Temple's bound for Be₂LiH₄¹⁴⁺ as an evenly spaced chain

Nuclei 1–7, of charges 1, 1, 4, 3, 4, 1, 1, are fixed on the z axis at 0, 0.6, 1.2, 1.8, 2.4, 3 and 3.6. An electron in ℝ³, at distances r₁, …, r₇ from them, has H = −½Δ − 1/r₁ − 1/r₂ − 4/r₃ − 3/r₄ − 4/r₅ − 1/r₆ − 1/r₇ in atomic units. We enclose its ground energy E from a trial function's mean ⟨H⟩ and variance σ².

Bounds are rounded outwards (lower ones down, upper ones up), and gaps come from the printed numbers. Each basis's ⟨H⟩ and Eckart's numerator are rounded up, and ρ and Eckart's denominator down.

The point group D∞h makes the sites within {1,7}, {2,6} and {3,5} equivalent. The distances, which the sums use unrounded, are
site | to 1 | to 2 | to 3 | to 4 | to 5 | to 6 | to 7 | others' charge/distance, summed | ⟨H⟩ in its 1s orbital
1 | 0 | 0.6 | 1.2 | 1.8 | 2.4 | 3 | 3.6 | 8.94 | −7.80
2 | 0.6 | 0 | 0.6 | 1.2 | 1.8 | 2.4 | 3 | 13.8 | −9.61
3 | 1.2 | 0.6 | 0 | 0.6 | 1.2 | 1.8 | 2.4 | 11.8 | −19.6
4 | 1.8 | 1.2 | 0.6 | 0 | 0.6 | 1.2 | 1.8 | 16.1 | −19.6

The ground state has no node, so the group leaves it unchanged, and all trial functions below are invariant too. If ρ is at most the next level of that symmetry, then ⟨(H−E)(H−ρ)⟩ ≥ 0, so E ≥ ⟨H⟩ − σ²/(ρ − ⟨H⟩) once ⟨H⟩ < ρ. Birman–Schwinger with N Sturmian shells on each of the 7 sites and a bounded tail certifies these floors under the first three such levels:
N | lowest | second | third | time
2 | −30.1 | −24.9 | −17.9 | 20 ms
4 | −23.3 | −17.5 | −11.9 | 20 ms
6 | −22.1 | −15.7 | −10.6 | 30 ms
8 | −21.8 | −15.2 | −10.3 | 30 ms
12 | −21.7 | −14.9 | −10.1 | 80 ms
20 | −21.59 | −14.73 | −9.991 | 0.7 s
So take ρ = −14.8.

As a first trial function u, add up
e^(−15rᵢ²) for i = 2,6;
2e^(−2rᵢ²) + 9e^(−15rᵢ²) for i = 3,5;
4e^(−2r₄²) + 10e^(−15r₄²).
With T = −½Δ and V = T − H, normalized u has ⟨T⟩ = 5.51, ⟨V⟩ = 26.36, ‖Tu‖² = 122.9, 2⟨Tu,Vu⟩ = 473.6 and ⟨V²⟩ = 851.2. So ⟨H⟩ is in [−20.85, −20.84] and σ² = ‖Hu‖² − ⟨H⟩² ≈ 122.9 − 473.6 + 851.2 − 434.7, from unrounded integrals, is at most 65.9, which gives E ≥ −20.85 − 65.9/6.04 ≥ −31.8.

Now give each site Gaussians with exponents 0.4×2.5ʲ, j = 0–31 for s, 1–10 for p, 1–6 for d and 2–4 for f, and keep their combinations of that symmetry; the interval integrals take 13 s. Temple uses the Ritz vector, and Lehmann's bound is Temple's maximized over the basis, which grows in j or in angular momentum, whichever gives the smaller σ². The split is the percentage of σ² within 0.03 of a site, from 0.03 to 0.3, and beyond 0.3 (uncertified).
basis | size | ⟨H⟩ | σ² ≤ | split | Temple | Lehmann | its gap/(−E)
s, j≤3 | 16 | −20.95 | 62.4 | 39/53/8 | −31.1 | −28.6 | 35%
s, j≤6 | 28 | −21.50 | 39.3 | 84/14/2 | −27.4 | −25.5 | 19%
s, j≤10 | 44 | −21.52 | 9.03 | 82/11/7 | −22.9 | −22.7 | 5.5%
s, j≤15 | 64 | −21.525 | 2.43 | 33/42/25 | −21.89 | −21.82 | 1.4%
sp, j≤15 | 94 | −21.561 | 1.08 | 73/18/9 | −21.73 | −21.71 | 0.69%
sp, j≤20 | 114 | −21.5618 | 0.378 | 22/51/27 | −21.618 | −21.614 | 0.24%
spd, j≤20 | 138 | −21.5661 | 0.0817 | 95/3/2 | −21.579 | −21.578 | 0.055%
spd, j≤25 | 158 | −21.56611 | 0.0131 | 68/22/10 | −21.5681 | −21.5678 | 0.0078%
spd, j≤31 | 182 | −21.566110 | 0.00563 | 25/52/23 | −21.56695 | −21.56667 | 0.0026%
spdf, j≤31 | 191 | −21.566121 | 0.00373 | 37/40/23 | −21.56668 | −21.56642 | 0.0014%
In the last row Temple's bound is 0.00373/6.77 ≈ 0.00055 under ⟨H⟩, and beats the Sturmian floor −21.59.

Raising the top exponent from 3.6×10⁷ to 3.6×10⁹ divides σ² by 6.2 and lifts Temple's bound by 0.011, while the unrounded ⟨H⟩ moves by less than 10⁻⁹. A missing cusp costs variance in proportion to (charge × ψ)² at the site. The best ψ has |ψ| = 0.0075 at {1,7}, |ψ| = 0.16 at {2,6}, |ψ| = 2.5 at {3,5} and |ψ| = 2.6 at {4}, which, counting every site, predicts shares of <1%, <1%, 77% and 23%; within 0.03 of the sites, the row spd, j≤20 has <1%, <1%, 76% and 24%.

Leaving out some of the 191 functions moves the two unrounded bounds as follows:
left out | ⟨H⟩ rises by | Lehmann falls by
j>10 | 7.2×10⁻⁵ | 0.81
exponents up to 1 | 0.00012 | 0.00026
p | 0.0030 | 0.025
d | 0.0028 | 0.025
f | 1.0×10⁻⁵ | 0.00025
those on {1,7} | 6.7×10⁻⁷ | 1.2×10⁻⁵
those on {2,6} | 0.00025 | 0.0028
those on {3,5} | 0.48 | 0.34
those on {4} | 0.17 | 0.090

The second level's floor from N = 2, −24.9, is under E itself and can't serve as ρ. With ρ = −17.5 from N = 4, Temple's last gap would be 0.00092 in place of 0.00055. Ignoring symmetry, ρ couldn't exceed the first excited level, about −19.21 (uncertified), which would widen the gap at least 2.8-fold. Lehmann's method with two levels under ρ = −10 gives E ≥ −21.56630. Its floor for the second level of this symmetry, with the second Ritz value, puts that level in [−14.69706, −14.69680], which is [6.86906, 6.86950] above E. By Eckart's inequality, at most (⟨H⟩ − E)/(ρ − E) ≤ 0.00018/6.76 ≤ 2.7×10⁻⁵ of the last Ritz vector's squared norm lies outside the true state. Altogether −21.5663 ≤ E ≤ −21.566121.